Dicke model of 20 + 5 + 5 qubits with a direct dipole coupling

Qubits with Pauli matrices X, Y, Z form groups of N = 20, 5 and 5, and Σₛ sums over group s. They couple to an untruncated mode through q = a + a† and yₛ = ΣₛXᵢ/√Nₛ. In units of a's quantum,
H = a†a + 0.125Σ₁Zᵢ + 0.25Σ₂Zᵢ + 0.5Σ₃Zᵢ + 0.6qy₁ + 0.4qy₂ + 0.3qy₃ + 0.5y₂y₃.
Enclose the ground energy E over all spin sectors, and ⟨q²⟩.

Bounds are rounded outwards (lower ones down, upper ones up), and product states' energies are rounded up. Gaps come from the printed numbers.

With |A|² = A†A, a†a = |a − a†|²/4 + q²/4 − 1/2, so the commuting coordinates x = (q, y₁, y₂, y₃) have the potential xᵀKx/4, with K = [1, 1.2, 0.8, 0.6; 1.2, 0, 0, 0; 0.8, 0, 0, 1; 0.6, 0, 1, 0]. The qubits' splittings are Δ = 0.25, 0.5, 1. If each group were an oscillator (Holstein–Primakoff), the squared frequencies would be the eigenvalues of diag(1, 0.25, 0.5, 1)(K + diag(0, 0.25, 0.5, 1)), so z⁴ − 2.3125z³ + 0.100625z² + 0.61z + 0.07875 = 0 and z ≈ −0.366, −0.145, 0.702, 2.12. A negative root means that ⟨X⟩ = 0 is unstable at large N, so there is no estimate. A product state with ⟨X⟩ = 0.993, 0.974, 0.768, and each mode in its best Gaussian state, gives E ≤ −16.7189. Ritz's method on 3276 permutation-symmetric states about it gives E ≤ −16.7394, a gain of C ≈ 0.0205.

From below, subtract |A|²/4 for one operator A on each mode and each qubit, as if the ground state were a Gaussian in x.
For a: A = (a − a†) + 0.9792q + 1.3245y₁ + 0.6457y₂ + 0.3724y₃. Its commutator leaves (0.9792 − 1)/2 = −0.0104.
For a qubit of group 1: A = −icY + 1.4779(X − y₁/√20) + (0.0294q + 0.1273y₁ − 0.1367y₂ − 0.016y₃)/√20. Its own X has the weight 1.4779 + (0.1273 − 1.4779)/20 = 1.41037, so c = 0.25/1.41037 ≈ 0.17726 makes the commutator supply 0.125Z. In the sum over the group, Σ(X − y/√N)² = N − y² and its cross terms cancel, so the group costs 20(c² + 1.4779²)/4 ≤ 11.0781.
For a qubit of group 2: A = −icY + 1.4833(X − y₂/√5) + (0.0554q − 0.5251y₁ + 1.2126y₂ + 0.0896y₃)/√5. Its own X has the weight 1.4833 + (1.2126 − 1.4833)/5 = 1.42916, so c = 0.5/1.42916 ≈ 0.34986, and the cost is 5(c² + 1.4833²)/4 ≤ 2.9033.
For a qubit of group 3: A = −icY + 1.2571(X − y₃/√5) + (0.1929q − 0.371y₁ + 0.542y₂ + 1.197y₃)/√5. Its own X has the weight 1.2571 + (1.197 − 1.2571)/5 = 1.24508, so c = 1/1.24508 ≈ 0.80316, and the cost is 5(c² + 1.2571²)/4 ≤ 2.7818.
Let W's rows be the linear forms in x that end each A. What is left of K is
K + diag(0, 1.4779², 1.4833², 1.2571²) − WᵀW = [0.00002343, −0.00003658, 0.0000197, −0.00004882; −0.00003658, 0.00031186, −0.00000948, −0.00007104; 0.0000197, −0.00000948, 0.00040075, −0.00006884; −0.00004882, −0.00007104, −0.00006884, 0.00052549].
That is positive semidefinite, with the nonzero pivots 2.3e-5, 2.5e-4, 3.8e-4, 3.4e-4, so E ≥ −0.0104 − 11.0781 − 2.9033 − 2.7818 = −16.7736.

With more digits, and with parts of W left out:
restriction | lower bound | gap/C | time
no x in the mode's A (adiabatic) | −17.228 | 24 | 70 ms
W diagonal | −17.675 | 46 | 20 ms
no q in the qubits' A | −16.787 | 2.3 | 20 ms
no y in the mode's A | −17.224 | 24 | 20 ms
no restriction | −16.7702 | 1.5 | 20 ms

Re-optimized squares give H + 0.01q² ≥ −16.135 and H − 0.01q² ≥ −17.465. Subtracting E ≤ −16.7394 and dividing shows 60.44 ≤ ⟨q²⟩ ≤ 72.56 in the ground state, where a's vacuum has 1.

With one thing changed, and C taken afresh in each row:
change | product state's ⟨X⟩ | its energy | oscillator estimate | E | gap/C
mode–qubit couplings × 0.25 | 0.061, 0.783, −0.609 | −6.460 | unstable | [−6.615, −6.570] | 0.41
× 0.5 | 0.821, 0.884, −0.464 | −7.050 | unstable | [−7.190, −7.113] | 1.2
× 0.75 | 0.974, 0.932, 0.134 | −10.221 | unstable | [−10.319, −10.270] | 1.0
× 1.5 | 0.999, 0.996, 0.972 | −38.5257 | unstable | [−38.5454, −38.5292] | 4.6
× 2 | 1, 0.999, 0.992 | −69.8813 | unstable | [−69.9260, −69.9165] | 0.27
each N × 4 | 0.993, 0.974, 0.768 | −66.875 | unstable | [−66.927, −66.896] | 1.5
each N × 20 | 0.993, 0.974, 0.768 | −334.379 | unstable | [−334.434, −334.403] | 1.3